Temple's bound for an excited level of HeH₇⁸⁺ as an octagon

Nuclei 1–8, of charges 1, 1, 1, 1, 1, 2, 1, 1, are fixed in order around a regular octagon of side 0.8 about the origin of the xy plane, with 1 on the x axis. An electron in ℝ³, at distances r₁, …, r₈ from them, has H = −½Δ − 1/r₁ − … − 1/r₅ − 2/r₆ − 1/r₇ − 1/r₈ in atomic units. We enclose the lowest level E that transforms like x−y under C₂v, about the centroid, from a trial function's mean ⟨H⟩ and variance σ².

Bounds are rounded outwards (lower ones down, upper ones up), and gaps come from the printed numbers. Each basis's ⟨H⟩ and Eckart's numerator are rounded up, and ρ and Eckart's denominator down.

The point group C₂v makes the sites within {1,3}, {4,8} and {5,7} equivalent. The distances, which the sums use unrounded, are
site | to 1 | to 2 | to 3 | to 4 | to 5 | to 6 | to 7 | to 8 | others' charge/distance, summed
1 | 0 | 0.8 | 1.48 | 1.93 | 2.09 | 1.93 | 1.48 | 0.8 | 5.88
2 | 0.8 | 0 | 0.8 | 1.48 | 1.93 | 2.09 | 1.93 | 1.48 | 5.85
4 | 1.93 | 1.48 | 0.8 | 0 | 0.8 | 1.48 | 1.93 | 2.09 | 6.04
5 | 2.09 | 1.93 | 1.48 | 0.8 | 0 | 0.8 | 1.48 | 1.93 | 6.62
6 | 1.93 | 2.09 | 1.93 | 1.48 | 0.8 | 0 | 0.8 | 1.48 | 5.37

All trial functions below have E's symmetry. If ρ is at most the next level of that symmetry, then ⟨(H−E)(H−ρ)⟩ ≥ 0, so E ≥ ⟨H⟩ − σ²/(ρ − ⟨H⟩) once ⟨H⟩ < ρ. Birman–Schwinger with N Sturmian shells on each of the 8 sites and a bounded tail certifies these floors under the first three such levels:
N | lowest | second | third | time
2 | −7.76 | −7.14 | −6.43 | 20 ms
4 | −6.06 | −4.74 | −3.50 | 20 ms
6 | −5.95 | −4.51 | −3.07 | 70 ms
8 | −5.93 | −4.48 | −3.05 | 0.2 s
12 | −5.920 | −4.465 | −3.042 | 2.8 s
So take ρ = −4.47.

As a first trial function u, add up
−e^(−0.5rᵢ²) − 5e^(−2.5rᵢ²) − e^(−15rᵢ²) for i = 1, and its negative for i = 3;
e^(−0.5rᵢ²) + 9e^(−2.5rᵢ²) + 2e^(−15rᵢ²) for i = 4, and its negative for i = 8;
2e^(−0.5rᵢ²) + 10e^(−2.5rᵢ²) + 2e^(−15rᵢ²) for i = 5, and its negative for i = 7.
With T = −½Δ and V = T − H, normalized u has ⟨T⟩ = 2.41, ⟨V⟩ = 8.22, ‖Tu‖² = 11.37, 2⟨Tu,Vu⟩ = 49.59 and ⟨V²⟩ = 73.68. So ⟨H⟩ is in [−5.82, −5.81] and σ² = ‖Hu‖² − ⟨H⟩² ≈ 11.37 − 49.59 + 73.68 − 33.79, from unrounded integrals, is at most 1.67, which gives E ≥ −5.82 − 1.67/1.34 ≥ −7.07.

Now give each site Gaussians with exponents 0.05×2.5ʲ, j = 0–32 for s, 0–16 for p, 0–7 for d and 2–5 for f, and keep their combinations of that symmetry; the interval integrals take 35 s. Temple uses the Ritz vector, and Lehmann's bound is Temple's maximized over the basis, which grows in j or in angular momentum, whichever gives the smaller σ². The split is the percentage of σ² within 0.05 of a site, from 0.05 to 0.5, and beyond 0.5 (uncertified).
basis | size | ⟨H⟩ | σ² ≤ | split | Temple | Lehmann | its gap/(−E)
s, j≤4 | 15 | −5.822 | 2.09 | 34/50/16 | −7.37 | −7.21 | 23%
s, j≤7 | 24 | −5.855 | 1.01 | 56/25/19 | −6.59 | −6.51 | 11%
s, j≤11 | 36 | −5.856 | 0.483 | 24/36/40 | −6.21 | −6.17 | 5.3%
sp, j≤11 | 132 | −5.9150 | 0.126 | 89/5/6 | −6.003 | −5.999 | 1.4%
sp, j≤16 | 187 | −5.9151 | 0.0251 | 45/24/31 | −5.933 | −5.932 | 0.29%
spd, j≤16 | 275 | −5.91595 | 0.0118 | 96/2/2 | −5.9242 | −5.9240 | 0.14%
spd, j≤21 | 290 | −5.91595 | 0.00164 | 72/13/15 | −5.9171 | −5.9170 | 0.018%
spd, j≤26 | 305 | −5.915956 | 0.000587 | 23/37/40 | −5.91637 | −5.91629 | 0.0056%
spdf, j≤26 | 369 | −5.915969 | 0.000197 | 62/20/18 | −5.91611 | −5.91610 | 0.0022%
spdf, j≤32 | 387 | −5.9159699 | 8.55×10⁻⁵ | 13/46/41 | −5.916030 | −5.916021 | 0.00086%
In the last row Temple's bound is 8.55×10⁻⁵/1.45 ≈ 5.9×10⁻⁵ under ⟨H⟩, and beats the Sturmian floor −5.920.

Raising the top exponent from 116415 to 1.1×10⁷ divides σ² by 7.2 and lifts Temple's bound by 0.0071, while the unrounded ⟨H⟩ moves by 4×10⁻⁹. A missing cusp costs variance in proportion to (charge × ψ)² at the site. The best ψ has |ψ| = 0.42 at {1,3}, |ψ| < 0.0001 at {2}, |ψ| = 0.70 at {4,8}, |ψ| = 0.65 at {5,7} and |ψ| < 0.0001 at {6}, which, counting every site, predicts shares of 16%, <1%, 45%, 39% and <1%; within 0.05 of the sites, the row spd, j≤16 has 16%, <1%, 45%, 39% and <1%.

Leaving out some of the 387 functions moves the two unrounded bounds as follows:
left out | ⟨H⟩ rises by | Lehmann falls by
j>11 | 3.4×10⁻⁶ | 0.075
exponents up to 0.125 | 3.1×10⁻⁷ | 2.2×10⁻⁶
p | 0.00044 | 0.011
d | 0.00013 | 0.0025
f | 1.4×10⁻⁵ | 0.00019
those on {1,3} | 0.0046 | 0.0048
those on {2} | 1.3×10⁻⁵ | 0.00046
those on {4,8} | 0.012 | 0.15
those on {5,7} | 0.011 | 0.014
those on {6} | 0.00025 | 0.0031

The second level's floor from N = 2, −7.14, is under E itself and can't serve as ρ. With ρ = −4.74 from N = 4, Temple's last gap would be 7.3×10⁻⁵ in place of 5.9×10⁻⁵. Lehmann's method with two levels under ρ = −3.05 gives E ≥ −5.915996. Its floor for the second level of this symmetry, with the second Ritz value, puts that level in [−4.460558, −4.460519], which is [1.455411, 1.455477] above E. By Eckart's inequality, at most (⟨H⟩ − E)/(ρ − E) ≤ 2.7×10⁻⁵/1.44 ≤ 1.9×10⁻⁵ of the last Ritz vector's squared norm lies outside the true state. Altogether −5.915996 ≤ E ≤ −5.9159699.